One qubit and two modes with transverse coupling

With Pauli matrices X, Y, Z and untruncated oscillators a and b, in units of a's quantum,
H = 0.5Z + a†a + 0.5b†b + 0.6X(a + a†) + 0.5X(b + b†).
Bound the ground energy E from below, by sums of squares and by constraints on the ground state's moments.

Bounds are rounded outwards (lower ones down, upper ones up). Gaps and percentages come from the printed numbers, unless stated otherwise.

H is real and commutes with Z(−1)^(a†a + b†b). A Ritz state with up to 12 quanta gives E ≤ −0.99087230, which is S ≈ 0.491 below the uncoupled level at −0.500. Dropping the squares A†A with A = 0.6X + a and 0.5A†A with A = X + b leaves −0.86 + 0.5Z, so E ≥ −1.3600, a gap of 0.75 S.

Any other squares A†A may be dropped too, if what remains acts on the qubit alone. Letting A combine a, a†, b, b† and qubit operators of the same symmetry gives −1.0812, closing 76% of that gap. Further terms in A, the best pair first:
Zb and Zb†: −1.0295, 90% closed (in their place, the pair with Za would reach about −1.0461).
Za and Za†: −1.0204, 92% closed.

Pruned and rounded, such a certificate is H = R + Σ Qᵢⱼvᵢ†vⱼ, with Q positive semidefinite and given by its lower triangle:
v = (X, iY, a, a†, b, b†, Zb, Zb†),
Q = [0.588; −0.269, 0.384; 0.544, −0.073, 0.976; 0.056, −0.073, 0, 0.024; 0.153, −0.008, −0.017, −0.004, 0.216; 0.033, −0.047, 0.004, 0.017, −0.016, 0.015; −0.075, 0.251, 0.024, −0.026, 0.019, −0.012, 0.241; −0.036, 0.063, 0.026, −0.024, 0.012, −0.019, 0.016, 0.028].
Expanding reproduces H's terms with oscillators, for example:
Xa: 0.544 + 0.056 = 0.6
Xb: 0.153 + 0.033 + 0.251 + 0.063 = 0.5
a†a: 0.976 + 0.024 = 1
b†b: 0.216 + 0.015 + 0.241 + 0.028 = 0.5
iYa: 0.073 − 0.073 = 0
iYb: 0.075 − 0.036 + 0.008 − 0.047 = 0
ab: 0.004 − 0.004 = 0
b†a: −0.017 + 0.017 = 0
b²: −0.016 + 0.016 = 0
Zab: 0.026 − 0.026 = 0
What remains is R = −1.039, so E ≥ −1.039. This short version closes 87% of the first gap.

Allowing every A that is linear in the oscillators is the same as minimizing ⟨H⟩ over moments of degree 2 with all ⟨A†A⟩ ≥ 0, and gives −1.0204. An eigenstate also has ⟨[H, O]⟩ = 0, which that optimum violates. Of the most violated cases, these four gain most, with shares from unrounded bounds:
[H, Xb] = −0.5 − 0.5Xb + iYb has the mean 0.066. Imposed alone, it closes 20% of what is left.
[H, Xa] = −0.6 − Xa + iYa has the mean 0.044. Imposed alone, it closes 4.5% of what is left.
[H, iYb] = −0.5Z + Xb − 0.5iYb − 1.2(Zab + Za†b) − Zb² − Zb†b has the mean 0.068. Imposed alone, it closes under 1% of what is left.
[H, iYa] = −0.6Z + Xa − iYa − 1.2(Za² + Za†a) − Zab − Zb†a has the mean 0.042. Imposed alone, it closes under 1% of what is left.
A ground state has ⟨O†[H, O]⟩ ≥ 0 as well, since O cannot lower its energy. The cases that limit the fourth moments are
O = a²: ⟨1.2Xa†²a + 2a†²a²⟩ ≤ 0.
O = ab: ⟨0.5Xa†b†a + 0.6Xa†b†b + 1.5a†b†ab⟩ ≤ 0.
O = b²: ⟨Xb†²b + b†²b²⟩ ≤ 0.

In the table O runs over the products whose commutator fits the degree, and ⟨Oᵢ†[H, Oⱼ]⟩ is a positive matrix.
constraints | moments | lower bound | gap/S | time
degree 2: squares | 17 | −1.0204 | 0.060 | 7 ms
and [H, O] | 17 | −1.0011 | 0.021 | 10 ms
and O†[H, O] | 17 | −1.0011 | 0.021 | 20 ms
degree 4: squares alone | 75 | −1.0204 | 0.060 | 30 ms
and O†[H, O] for O = a², ab, b² | 75 | −0.9945 | 0.0074 | 20 ms
and [H, O] | 75 | −0.9920 | 0.0023 | 30 ms
and O†[H, O] | 75 | −0.99087307 | 1.6e-6 | 70 ms
Squares of degree 4 alone gain nothing, as their quartic terms cannot cancel. The solver's residuals are bounded with the ground state's ‖aᵏψ‖ ≤ 0.6ᵏ and ‖bᵏψ‖ ≤ 1, which follow from taking those powers for O. Maximizing ⟨H⟩ under the last row's constraints gives E ≤ −0.9908670 with no trial state.

With ⟨H⟩ held below the Ritz bound, the sixth row encloses these moments of the equal mixture of ground states:
moment | first row's optimum (uncertified) | proved
⟨Z⟩ | −0.461 | [−0.47, −0.45]
⟨Xa⟩ | −0.518 | [−0.492, −0.486]
⟨Xb⟩ | −0.803 | [−0.75, −0.73]
⟨a²⟩ | 0.311 | [0.292, 0.295]
⟨a†a⟩ | 0.284 | [0.255, 0.261]
⟨b†b⟩ | 0.699 | [0.60, 0.62]